Weighted cluster bounds for the Hubbard model of polyfuran

An infinite chain of C4H2O units is modelled by one π orbital on each of the sites A, B, C, D (carbon); E (two-coordinate oxygen). Each cell's bonds, with the far end's cell offset in brackets, are of four types:
  α: A–B, C–D, with t = 2.6
  β: B–C, with t = 2.2
  γ: D–A(1), with t = 2.2
  δ: A–E, D–E, with t = 1.8
Coordination numbers are 3 for A and D, and 2 for B, C and E.

  H = −Σ_bonds t T_ij + Σ_sites [(U/2) q_i² + ε q_i],

with T_ij = Σ_σ (c†_iσ c_jσ + h.c.) and q_i = n_i − Z_i. Here U = 6; ε = 0, Z = 1 on A, B, C and D; ε = −2, Z = 2 on E. Energies are in eV. There are n = 6/5 electrons per site, or 6 per cell, and e is the ground-state energy per site. How well do clusters of 2 to 7 sites, and stars, bound e from below?

Bounds are rounded outwards (lower ones down, upper ones up), and levels are rounded down unless marked “about”. Unless stated otherwise, gaps and percentages come from the printed numbers.

Single bonds. Sharing each site's terms equally among its bonds writes H − μ Σ q_i, with μ = 4.5, as a sum of two-site operators h.
  α, 2 per cell (1 = A, 2 = B): h = −2.6 T_12 + q_1² + 1.5 q_2² − 1.5 q_1 − 2.25 q_2. With N = 0 to 4 electrons the lowest levels are 6.25, 0.4509, −4.1308, −3.2281 and −1.25.
  β, 1 per cell (1 = B, 2 = C): h = −2.2 T_12 + 1.5(q_1² + q_2²) − 2.25(q_1 + q_2). The levels are 7.5, 1.55, 1.5 − 0.1√2161 ≥ −3.1487, −2.95 and −1.5.
  γ, 1 per cell (1 = D, 2 = A): h = −2.2 T_12 + (q_1² + q_2²) − 1.5(q_1 + q_2). The levels are 5, 0.3, 1 − 0.2√509 ≥ −3.5123, −2.7 and −1.
  δ, 2 per cell (1 = A, 2 = E): h = −1.8 T_12 + q_1² + 1.5 q_2² − 1.5 q_1 − 3.25 q_2. The levels are 15, 9.875 − 0.075√1801 ≥ 6.6921, 0.6589, −0.6599 and −0.5.
A cell has ⟨Σ q_i⟩ = 0, so e ≥ [2 × (−4.1308) − 3.1487 − 3.5123 + 2 × (−0.6599)]/5 ≥ −3.2485.

Stars. Give each site its own terms and half of each of its bonds. Its neighbours then enter through a single orbital 2, with hopping ½√(Σt²).
  A and D: Σt² = 2.6² + 2.2² + 1.8², so h = −√3.71 T_12 + 3 q_1², with lowest levels 3, 1.5 − 0.2√149 ≥ −0.9414, 1.5 − 0.1√1709 ≥ −2.6341, 1.5 − 0.2√149 ≥ −0.9414 and 3 for N = 0 to 4.
  B and C: Σt² = 2.6² + 2.2², so h = −√2.9 T_12 + 3 q_1², with lowest levels 3, 1.5 − 0.1√515 ≥ −0.7694, 1.5 − 0.1√1385 ≥ −2.2216, 1.5 − 0.1√515 ≥ −0.7694 and 3 for N = 0 to 4.
  E: Σt² = 2 × 1.8², so h = −√1.62 T_12 + 3 q_1² − 2 q_1, with lowest levels 16, 4.8546, −0.5996, 2.5 − 0.1√787 ≥ −0.3054 and 0 for N = 0 to 4.
So e ≥ [2 × (−2.6341) + 2 × (−2.2216) − 0.5996]/5 = −2.0622.

Upper bounds come from trial states. Uncorrelated sites, filled at random so as to minimize just the on-site terms, have energy 0. A Hartree–Fock state (local spins up to 0.19, hardly any net spin) gives e ≤ −1.5072. Matrix-product states of bond dimension 16, 40 and 100 give e ≤ −1.6918, −1.6990 and −1.6993. A gap is the distance from a lower bound to −1.6993, relative to the energy 1.6993 gained over the uncorrelated sites.

Anderson's clusters. Averaging a ground state over the lattice's symmetries keeps its energy and gives equivalent terms equal means. The equivalent sites are A ~ D and B ~ C. So if a cluster operator h has the same total coefficient, for each type of term, as one cell of H − μ Σ q_i, then 5e = ⟨h⟩, which is at least the lowest level λ of h over all sectors of particle number and Sᶻ. Each bound has its own best μ, and a cluster's means refer to a mixture of the lowest states of h with the right density. Several clusters (I, II, …) may share h, and then their λ add. In equal sharing, each of them counts once for every symmetric copy that it has per cell. The table gives the lower bound on e when each total is shared equally, and when the shares are optimized. Sites are named by position, so B1 is site B of cell 1.
row | sites | shape | bonds | largest sector | equal weights | optimized | gap | seconds
(a) | A0 B0 C0; D0 E0 A1; C0 D0 A1 | path; path; path | 1α 1β; 1γ 1δ; 1α 1γ | 9 | −2.4285 | −2.1926 | 29% | 0.2
(b) | A0 B0 C0; D0 E0 A1; A0 D0 E0 | path; path; path | 1α 1β; 1γ 1δ; 2δ | 9 | −2.6820 | −2.4337 | 43% | 0.2
(c) | C0 D0 E0 A1; A0 B0 C0 D0; A0 B0 D0 E0 | star; path; path | 1α 1γ 1δ; 2α 1β; 1α 2δ | 36 | −2.3137 | −1.9751 | 16% | 0.4
(d) | B0 C0 D0 E0 A1; A0 B0 C0 D0 E0 | tree; 5-ring | 1α 1β 1γ 1δ; 2α 1β 2δ | 100 | −2.1441 | −1.9479 | 15% | 0.5
(e) | A0 B0 C0 D0 E0 A1 | 5-ring, one dangling site | 2α 1β 1γ 2δ | 400 | −1.9116 | −1.8017 | 6.0% | 0.4
(f) | A0 B0 C0 D0 E0 A1 B1 | 5-ring, two dangling sites | 3α 1β 1γ 2δ | 1225 | −1.8882 | −1.7904 | 5.4% | 2
(g) | D0 A1 B1 C1 D1 E1 A2 | 5-ring, two dangling sites | 2α 1β 2γ 2δ | 1225 | −1.8798 | −1.7860 | 5.1% | 0.7
Optimized, (e) with 6 sites beats every equal-weight row.

Number the sites as listed, from 1. Row (a) has bonds α 12, β 23 in I, γ 13, δ 12 in II and α 12, γ 23 in III. Its optimized weights, at μ = 1.28, round to
  h on I = −2.58 T_12 − 2.2 T_23 + 0.93 q_1² + 4.61 q_2² + 0.5 q_3² − 0.3 q_1 − 1.69 q_2 − 0.33 q_3.
  h on II = −0.07 T_13 − 3.6 T_12 + 0.33 q_1² + 0.03 q_3² + 3 q_2² − 3.28 q_2 − 1.64 q_1 + 0.05 q_3.
  h on III = −2.62 T_12 − 2.13 T_23 + 4.58 q_2² + 0.13 q_3² + 0.89 q_1² − 0.67 q_2 − 0.54 q_1.
With 0, 1, 2, … electrons the lowest levels are about 8.36, 0.39, −3.77, −4.485, −4.482, −1.57, 3.72 on I; 20.51, 7.10, −1.87, −1.950, −1.947, −1.82, −1.23 on II; 6.81, −0.30, −4.16, −4.531, −4.531, −1.53, 4.39 on III. The proved minima give e ≥ [−4.4849 − 1.9505 − 4.5310]/5 ≥ −2.1933. A separate certificate, not shown, has less rounded coefficients, and its own minima over all particle numbers give −2.1926.

Row (d) has bonds α 23, β 12, γ 35, δ 34 in I and α 12 34, β 23, δ 15 45 in II. Its optimized weights, at μ = 0.38, round to
  h on I = −5.07 T_23 − 2.22 T_12 − 2.2 T_35 − 2.07 T_34 + 5.23 q_3² + 0.44 q_5² + 0.69 q_1² + 5.32 q_2² + 1.42 q_4² − 0.22 q_4 − 0.64 q_3 + 0.16 q_5 − 0.12 q_1 − 0.64 q_2.
  h on II = −0.13(T_12 + T_34)/2 + 0.02 T_23 − 1.53(T_15 + T_45)/2 + 0.33(q_1² + q_4²)/2 − 0.01(q_2² + q_3²)/2 + 1.58 q_5² − 2.16 q_5 − 0.28(q_1 + q_4)/2.
The levels are about 19.04, 7.32, −1.21, −5.39, −7.62, −8.58, −9.219, −8.28, −6.97, 0.06, 10.44 on I; 11.24, 4.17, −0.01, −0.32, −0.517, −0.518, −0.521, −0.515, −0.509, −0.29, 0.04 on II. The proved minima give e ≥ [−9.2192 − 0.5206]/5 ≥ −1.9480. A separate certificate with less rounded coefficients gives −1.9479.

Row (e) has bonds α 12 34, β 23, γ 46, δ 15 45. Its optimized weights, at μ = 0.42, round to
  h = −1.19 T_12 − 4.01 T_34 − 2.2 T_23 − 2.2 T_46 − 1.23 T_15 − 2.37 T_45 + 0.48 q_1² + 5.77 q_4² − 0.25 q_6² + 2.26 q_2² + 3.74 q_3² + 3 q_5² − 2.42 q_5 − 0.22 q_1 − 0.63 q_4 + 0.01 q_6 − 0.32 q_2 − 0.52 q_3.
The levels are about 30.52, 17.61, 6.93, 0.44, −4.57, −7.41, −9.002, −9.008, −9.008, −7.48, −4.96, 1.20, 10.32. The proved minimum gives e ≥ −9.0084/5 ≥ −1.8017.

Row (g) has bonds α 23 45, β 34, γ 12 57, δ 26 56. In its certificate, at μ = 0.83, h is the sum over rows of the coefficient times the average of the operators.
operators | equal share | mean at equal shares (uncertified) | optimized coefficient, rounded
q_i² on A and D, total 6:
  q_1², q_7² | 1/2 | 0.11 | 0.34
  q_2², q_5² | 1/2 | 0.37 | 5.66
q_i on A and D, total −1.66:
  q_1, q_7 | 1/2 | 0.01 | −0.54
  q_2, q_5 | 1/2 | −0.01 | −1.12
The terms that leave no choice add −5.2(T_23 + T_45)/2 − 2.2 T_34 − 2.2(T_12 + T_57)/2 − 3.6(T_26 + T_56)/2 + 6(q_3² + q_4²)/2 + 3 q_6² − 2.83 q_6 − 1.66(q_3 + q_4)/2.
The levels are about 32.98, 20.35, 11.23, 4.82, −0.43, −4.60, −7.70, −8.37, −8.930, −8.935, −8.83, −6.30, −2.72, 2.49, 8.68. The proved minimum gives e ≥ −8.9347/5 ≥ −1.7870. A separate certificate with less rounded coefficients gives −1.7860. Equal weights let ⟨q_2²⟩ exceed ⟨q_1²⟩ by 0.26, and the optimum brings both to about 0.34.

Reweighting (g) gains 0.0938, or 52% of its gap at equal weights. By the unrounded bounds of separate runs, reweighting only q_i² gives 98% of that gain and only q_i gives 1%.

The gap 0.0867 of (g) splits among the terms of H by the difference of their uncertified means:
term | coefficient per site | mean in the bound | in the best trial state | part of the gap
T_ij on α bonds | −1.04 | 1.360 | 1.464 | −0.108
T_ij on β bonds | −0.44 | 1.049 | 0.877 | 0.076
T_ij on γ bonds | −0.44 | 1.060 | 0.709 | 0.154
T_ij on δ bonds | −0.72 | 0.517 | 0.527 | −0.007
q_i² on A and D | 1.2 | 0.343 | 0.330 | −0.016
q_i² on B and C | 1.2 | 0.336 | 0.322 | −0.017
q_i² on E | 0.6 | 0.114 | 0.119 | 0.003
q_i on E | −0.4 | −0.111 | −0.115 | 0.002

Result: −1.7860 ≤ e ≤ −1.6993 eV, a gap of 5.1%. The lower bound comes from the separate certificate for row (g). The best mean-field energy found, −1.5072, is too high by 0.1921 to 0.2788.